Replacing the long-range repulsion in a 12-dot piece of the triangular lattice by a short-range lower bound

The dots, with one orbital each, lie on a triangular grid:

   1   2
 3   4   5   6   7
   8       9      10
            11  12

The 17 nearest-neighbour bonds are 1–2, 3–4–5–6–7, 11–12, 1–3, 1–4, 2–4, 2–5, 3–8, 4–8, 5–9, 6–9, 7–10, 9–11 and 10–12. The Hamiltonian is H = −t Σ hᵢⱼ + U Σ nᵢ↑nᵢ↓ + Σ Vᵢⱼnᵢnⱼ, where hᵢⱼ = Σσ (c†ᵢσ cⱼσ + h.c.) hops along a bond. Here t = 1 and U = 20, so energies are in units of t. The last sum has each pair of dots once. At r spacings apart, Vᵢⱼ is 6/r rounded to 0.01.

E₀ is the lowest energy of this finite extended Hubbard model with three electrons. How much of the repulsion can a short-range model keep, while staying below it as an operator?

Bounds are rounded outwards (lower ones down, upper ones up), and the uniform repulsion W is rounded down. Errors come from the printed numbers.

Up to one-body terms the repulsion is ½Σᵢⱼ Vᵢⱼnᵢnⱼ, with Vᵢᵢ = U. Some of its rows are:
dot 1: 20.00, 6.00, 6.00, 6.00, 3.46, 2.27, 1.66, 3.46, 2.27, 1.38, 1.66, 1.38
dot 2: 6.00, 20.00, 3.46, 6.00, 6.00, 3.46, 2.27, 3.00, 3.00, 1.73, 2.00, 1.66
dot 3: 6.00, 3.46, 20.00, 6.00, 3.00, 2.00, 1.50, 6.00, 2.27, 1.31, 1.73, 1.38
dot 4: 6.00, 6.00, 6.00, 20.00, 6.00, 3.00, 2.00, 6.00, 3.46, 1.66, 2.27, 1.73
dot 5: 3.46, 6.00, 3.00, 6.00, 20.00, 6.00, 3.00, 3.46, 6.00, 2.27, 3.00, 2.27
dot 6: 2.27, 3.46, 2.00, 3.00, 6.00, 20.00, 6.00, 2.27, 6.00, 3.46, 3.46, 3.00

Put xᵢ = nᵢ − ρᵢ, with ρ = (0.25, 0.15, 0.36, 0.22, 0.24, 0.25, 0.19, 0.16, 0.22, 0.4, 0.17, 0.39) rounded from the density of H's numerical ground state, so that Σxᵢ = 0; all eigenvalues below are on such neutral vectors. If V − W is positive semidefinite on them, dropping ½x·(V − W)x can only lower the energy. This is Onsager's argument, and it leaves the repulsion W and a one-body potential. The simpler model's ground state, tried in the full H, also gives an upper bound. A uniform on-site W can be as large as V's least eigenvalue, 11.821, whose charge pattern is (0.34, −0.30, −0.11, −0.41, 0.62, −0.24, 0.14, 0.18, −0.29, −0.04, 0.17, −0.07). With W = 11.82, the dropped term's mean in H's numerical ground state is spread over V's eigenvectors as follows.

eigenvalue v | ⟨x²⟩ along it | ½(v − 11.82)⟨x²⟩
11.821 | 0.2297 | 0.0001
11.905 | 0.2646 | 0.011
12.627 | 0.2753 | 0.111
12.966 | 0.2067 | 0.118
13.547 | 0.3386 | 0.292
13.888 | 0.2347 | 0.243
15.687 | 0.2144 | 0.415
18.124 | 0.1540 | 0.485
19.736 | 0.1314 | 0.520
21.647 | 0.0814 | 0.400
30.794 | 0.0416 | 0.395

A small semidefinite program then chooses, for each of three ranges, a W that is positive semidefinite on neutral vectors and makes that mean nearly least, and V − W ⪰ 0 is checked exactly after rounding. The longest-ranged W is not shown. The table has each entry where some W isn't 0.

dot or pair | V | W on-site | W up to one bond
1 | 20.00 | 11.09 | 15.52
2 | 20.00 | 12.55 | 15.53
3 | 20.00 | 13.19 | 16.53
4 | 20.00 | 12.37 | 15.64
5 | 20.00 | 11.37 | 14.71
6 | 20.00 | 11.86 | 14.85
7 | 20.00 | 11.47 | 16.62
8 | 20.00 | 12.43 | 16.51
9 | 20.00 | 11.78 | 14.77
10 | 20.00 | 12.10 | 15.70
11 | 20.00 | 10.99 | 16.41
12 | 20.00 | 12.65 | 15.76
1–2 | 6.00 | 0 | 1.99
1–3 | 6.00 | 0 | 2.18
1–4 | 6.00 | 0 | 1.99
2–4 | 6.00 | 0 | 2.08
2–5 | 6.00 | 0 | 1.90
3–4 | 6.00 | 0 | 2.42
3–8 | 6.00 | 0 | 2.86
4–5 | 6.00 | 0 | 1.87
4–8 | 6.00 | 0 | 2.35
5–6 | 6.00 | 0 | 1.47
5–9 | 6.00 | 0 | 1.48
6–7 | 6.00 | 0 | 2.45
6–9 | 6.00 | 0 | 1.80
7–10 | 6.00 | 0 | 2.60
9–11 | 6.00 | 0 | 2.37
10–12 | 6.00 | 0 | 2.04
11–12 | 6.00 | 0 | 2.62

Each interacting model's energy is certified by Cholesky factorization in every spin sector, in about 0.05 s. The best determinant found gives 0.772, which is 0.389 above the last row's upper bound. Errors are measured from that bound, as shares of this correlation energy.

W | largest eigenvalue of V − W | dropped term's mean in H's state | Σ⟨nᵢ↑nᵢ↓⟩ in the simpler model | E₀ ≥ | E₀ ≤ | lower bound's error
none (Hartree) | 30.79 | 15.829 | 0.32 | −19.087 | 9.326 | 5005%
uniform on-site | 18.97 | 2.990 | 0.02 | −3.493 | 1.533 | 996%
on-site | 18.72 | 2.762 | 0.02 | −3.208 | 1.567 | 923%
up to one bond | 9.35 | 0.652 | 0.01 | −0.357 | 0.512 | 190%
up to two bonds | 1.64 | 0.170 | 0.004 | 0.208 | 0.388 | 45%
all of V | 0.00 | 0.000 | 0.004 | 0.382 | 0.383 | –

A lower bound loses the dropped mean plus whatever the simpler model gains by relaxing: in the row “on-site”, 2.762 + 0.829 = 3.591. Cutting V off in the fluctuations x, while keeping the one-body potential, isn't safe. Taking U alone or U and the bonds' Vᵢⱼ as W leaves least eigenvalues of −8.18 and −9.02 in V − W, and gives energies of about 5.689 and 0.804, both above E₀.